Classical spins with off-diagonal and single-ion terms on the triangular lattice, with J₁, Γ₁ and A

The infinite triangular lattice consists of the integer points (x, y), with metric R² = x² + xy + y². Each site has a classical unit vector S in three dimensions, and each pair of class 1 has the energy J₁ S·S′ − Γ₁ n_αn_β(S_αS′_β + S_βS′_α). For the separation (x, y) from S to S′, n is the shortest integer vector along (x + y, −x, −y), and α, β are the axes on which n is not zero. Each site adds A(S_x + S_y + S_z)².

class | R² | example | pairs per site
1 | 1 | (0,0) to (1,0) | 3

Bound the ground-state energy per site, E₀, for (J₁, Γ₁, A) = (5, −3, −2), (2, 1, −3), (4, 1, 1) and (−1, −1, −1).

Decimal bounds are rounded outwards (lower ones down, upper ones up). Gaps come from the printed bounds.

The Luttinger–Tisza method relaxes |S| = 1 on every site to ⟨|S|²⟩ = 1 on average. The energy is then a quadratic form in Fourier modes, so E₀ ≥ min λ(k), where λ is the lowest eigenvalue of Λ = ½ Σ M e^(ik·r), summed over the separations r, with M the matrix of a bond S·MS′ (and twice the single-ion matrix at r = 0). Here k·r = ux + vy. The nonzero upper entries are
Λ(x,x) = Λ(y,y) = Λ(z,z) = J₁(cos u + cos(u−v) + cos v) + A
Λ(x,y) = Γ₁ cos u + A
Λ(x,z) = Γ₁ cos v + A
Λ(y,z) = Γ₁ cos(u−v) + A

Symmetric points of the zone, with some exact eigenvalues, are:
k₁ = (0°, 0°): 3J₁ − Γ₁ (×2), 3J₁ + 2Γ₁ + 3A
k₂ = (180°, 0°): −J₁ − Γ₁, and two more
k₃ = (−120°, 120°): (Γ₁ − 3J₁)/2 (×2), (6A − 3J₁ − 2Γ₁)/2

For (5, −3, −2), the largest singular value of M is 8 in class 1, and the single-ion term is at least −6, so term by term E₀ ≥ −3·8 − 6 = −30.
In floating point, λ = 3, −12.3723, −21/2 at the symmetric points. The least found is −12.3723, at k₂. A grid of N steps along each reciprocal period misses at most B(2π/N)²/8, where B sums bounds on Λ's second derivatives in those phases. With B = 32, the grids N = 8, 64, 8192 (refined only where needed, in interval arithmetic) each have the least λ = −12.37228, and so prove E₀ ≥ −14.9, −12.411, −12.3723, in 0.1 s.
Collinear spins with periods (1,0), (−1,2), pointing along [−1368,−1368,509] at (0,0); [1368,1368,−509] at (0,1), have energies per site, coupling by coupling, of (−5, −4.89371, −2.47857) and E ≤ −12.3722. So −12.3723 ≤ E₀ ≤ −12.3722. Relative to the size of the upper bound, the gaps were 142% (terms) and 0.00081% (Luttinger–Tisza, all from the grid and rounding).

For (2, 1, −3), the largest singular value of M is 3 in class 1, and the single-ion term is at least −9, so term by term E₀ ≥ −3·3 − 9 = −18.
Here λ = −1, −11.7446, −13 at the symmetric points. The least found is −13, at k₃. With B = 12, the grids N = 8, 64, 8192 have the least λ = −12.7814, −12.9958, −13.0000, and so prove E₀ ≥ −13.71, −13.011, −13.0001.
Collinear spins with periods (1,0), (−1,2), pointing along [−1084,−1084,−1285] at (0,0); [1084,1084,1285] at (0,1), have energies (−2, −0.8051, −8.9394) and E ≤ −11.7445. So −13.0001 ≤ E₀ ≤ −11.7445. The gaps were 53% (terms) and 11% (Luttinger–Tisza).

For (4, 1, 1), the largest singular value of M is 5 in class 1, and the single-ion term is at least 0, so term by term E₀ ≥ −3·5 = −15.
Here λ = 11, −5, −11/2 at the symmetric points. The least found is −17/3, at k = (228.2°, 96.4°). With B = 20, the grids N = 8, 64, 8192 have the least λ = −5.6569, −5.6634, −5.66667, and so prove E₀ ≥ −7.2, −5.688, −5.6667. The eigenvector there is linearly polarized.
Coplanar spins with periods (1,1), (−1,2), pointing along [−1,0,1] at (0,0); [1,−1,0] at (1,0); [0,1,−1] at (0,1), have energies (−6, 1/2, 0) and E = −11/2. So −5.6667 ≤ E₀ ≤ −11/2. The gaps were 173% (terms) and 3.0% (Luttinger–Tisza).

For (−1, −1, −1), the largest singular value of M is 2 in class 1, and the single-ion term is at least −3, so term by term E₀ ≥ −3·2 − 3 = −9.
Here λ = −8, −2, −1/2 at the symmetric points. The least found is −8, at k₁. With B = 8, the grids N = 8, 64, 8192 each have the least λ = −8, and so prove E₀ ≥ −8.62, −8.0097, −8.0001.
Parallel spins along (1,1,1) have energies (−3, −2, −3) and E = −8. So −8.0001 ≤ E₀ ≤ −8. The gaps were 13% (terms) and 0.0013% (Luttinger–Tisza, all from the grid and rounding).